A bound from hypervirial identities for a linear-plus-quadratic potential in four dimensions

A particle in four dimensions has H = −∇² + V with V = r²/2 + 4r (ħ²/2m = 1). E₀ is its lowest energy with angular momentum ℓ = 3. Bound E₀ from below using only the relations between the moments of an eigenstate.

Bounds are rounded outwards (lower ones down, upper ones up). Gaps and percentages come from the rounded numbers as printed.

Writing ψ = r³Yf(r), with Y a spherical harmonic, makes f a radial function in 10 dimensions, with ∇²f = f″ + 9f′/r and weight r⁹.

In an eigenstate the commutator of H with rⁿ⁺¹ d/dr averages to zero. Eliminating f′² by the equation of motion leaves E⟨rⁿ⟩ = ⟨rⁿV + rⁿ⁺¹V′/(2n + 2)⟩ − (n(n − 8)(n + 8)/(4(n + 1)))⟨rⁿ⁻²⟩. A combination of these reads E⟨w⟩ = ⟨wU⟩, and if its weight w(r) is positive then E ≥ inf U.

Here
  n = 1: E⟨r⟩ = ⟨3r³/4 + 5r² + 63/(8r)⟩
The weight w = r gives wU = 3r³/4 + 5r² + 63/(8r), and
  r²(U − 99/8) = 3r⁴/4 + 5r³ − 99r²/8 + 63/8 = (r − 4/3)²(3r²/4 + 7r + 245/72) + (14/9)(r − 13/12)² ≥ 0
so E₀ ≥ 99/8 = 12.375.

Upper bound. The mean energy of any trial state is at least E₀. The state f = e^(−a²r²/2) has ⟨rⁿ⁺²⟩/⟨rⁿ⟩ = (n + 10)/(2a²) and ⟨r⟩ = 315√π/(256a), and kinetic energy 5a². So ⟨H⟩ = 5a² + 5/(2a²) + 315√π/(64a), which has a minimum near a = 1.10, and a = 9/8 gives E₀ ≤ 405/64 + 160/81 + 35√π/8 < 16.058.

So 12.375 ≤ E₀ ≤ 16.058, a gap of 23% of the height above the bottom of the well. Numerically (uncertified) E₀ ≈ 16.0388. On the same scale the lower bound misses it by 23%, and the upper by 0.12%.